Bosons at fillings 2/3, 2 and 10 of the lowest Landau level, with V₀ = 1, V₄ = 1 and V₆ = 0.3

Spinless bosons on the infinite plane are confined to the lowest Landau level, with ν particles per flux quantum. A pair with relative angular momentum m costs Vₘ, with V₀ = 1, V₄ = 1 and V₆ = 0.3, and all others zero. We bound e, the least energy per particle, in this projected model.

Bounds are rounded outwards: lower ones down, and upper ones (the trial states' energies) up. Gaps and percentages come from the printed numbers.

The guiding centres Rⱼ have a structure factor s = ⟨|Σⱼ exp(ik·Rⱼ)|²⟩/N ≥ 0, averaged over angles and without the mean density's peak. Write x = k² and [f] = ∫s f exp(−x/2) dx. A particle has on average aₘ = 2ν − 2(−1)ᵐ + [Lₘ] ≥ 0 partners of relative angular momentum m, with Laguerre's Lₘ(x). The statistics make aₘ = 0 for odd m. With U = L₀ + L₄ + 0.3L₆ = 23/10 − (29/5)x + (21/4)x² − (5/3)x³ + (11/48)x⁴ − (3/200)x⁵ + (1/2400)x⁶, e = ½ΣVₘaₘ = 2.3ν − 2.3 + [U]/2. Since s ≥ 0, any W ≤ U has [W] ≤ [U]. A certificate is a W whose moment the constraints bound from below. Interval arithmetic proves each inequality for all x > 0.

ν = 2/3. No short certificate was found that gains much.

ν = 2.
W = 0.58L₁ − 0.36L₃ + 0.44L₄ − 0.35L₅ = 0.31 + 0.49x − 1.94x²/2 + 2.1x³/6 − 1.31x⁴/24 + 0.35x⁵/120 ≤ U

x | 0.5 | 0.7 | 1 | 2 | 4 | 6.7 | 10 | 14.2
U | 0.518 | 0.293 | 0.298 | 1.580 | 1.447 | −5.190 | 10.97 | 280
W | 0.353 | 0.285 | 0.128 | −0.570 | −1.837 | −5.296 | 4.043 | 278

So [W] = 1.14 − 0.62ν + 0.44a₄, and e ≥ 2.3 − 0.05 = 2.25.

ν = 10.
W = 0.57L₁ − 0.36L₃ + 0.44L₄ − 0.35L₅ = 0.3 + 0.5x − 1.94x²/2 + 2.1x³/6 − 1.31x⁴/24 + 0.35x⁵/120 ≤ U

x | 0.5 | 0.7 | 1 | 2 | 4 | 6.7 | 10 | 14.2
U | 0.518 | 0.293 | 0.298 | 1.580 | 1.447 | −5.190 | 10.97 | 280
W | 0.348 | 0.282 | 0.128 | −0.560 | −1.807 | −5.239 | 4.133 | 279

So [W] = 1.16 − 0.6ν + 0.44a₄, and e ≥ 20.7 − 2.42 = 18.28.

From above, a condensate with one vortex in each cell of area 2π has e = νΣU(G²) exp(−G²/2), over all reciprocal vectors. The triangular lattice's first shells, of six each, have G² = 4π/√3 times 1, 3 and 4, where U = −5.731, 7638 and 66210. The table sums all shells, unrounded. Laughlin's 1/p state has aₘ = 0 for m < p, so its energy is at most the largest that the constraints then allow.

State | ν = 2/3 | ν = 2 | ν = 10
triangular vortex lattice | 1.64 | 4.90 | 24.46
square vortex lattice | 1.87 | 5.59 | 27.95
domains of Laughlin's 1/2 and a vortex lattice | 2.03 (lattice at ν = 3/4) | 5.40 (lattice at ν = 9/4) | –

Optimized lower bounds follow, first from the pair constraints up to a given m, and last with one group of them left out.

Constraints | ν = 2/3 | ν = 2 | ν = 10 | Time
m ≤ 6 | 0 | 2.31 | 18.43 | 0.02 s
m ≤ 7 | 0 | 2.31 | 18.43 | 0.02 s
m ≤ 11 | 0.14 | 3.12 | 21.19 | 0.04 s
m ≤ 15 | 0.22 | 3.13 | 21.22 | 0.05 s
m ≤ 19 | 0.22 | 3.17 | 21.27 | 0.06 s
m ≤ 19 without the statistics' zeros | 0 | 1.51 | 13.85 | –
m ≤ 19 without aₘ ≥ 0 | −1.30 | 1.34 | 17.18 | –

With gaps relative to the best trial energy:
At ν = 2/3, 0.22 ≤ e ≤ 1.64 (87%).
At ν = 2, 3.17 ≤ e ≤ 4.90 (35%).
At ν = 10, 21.27 ≤ e ≤ 24.46 (13%).

The first amplitudes at the relaxations' optima are uncertified, and 0 means under 0.0005.

m | 0 | 2 | 4 | 6
ν = 2/3: aₘ with pair constraints | 0.46 | 5.01 | 0 | 0
in the best trial state | 1.55 | 4.09 | 0 | 5.71
ν = 2: aₘ with pair constraints | 5.13 | 12.59 | 0 | 4.05
in the best trial state | 4.64 | 12.26 | 0 | 17.14
ν = 10: aₘ with pair constraints | 32.86 | 59.70 | 0 | 32.32
in the best trial state | 23.19 | 61.31 | 0 | 85.71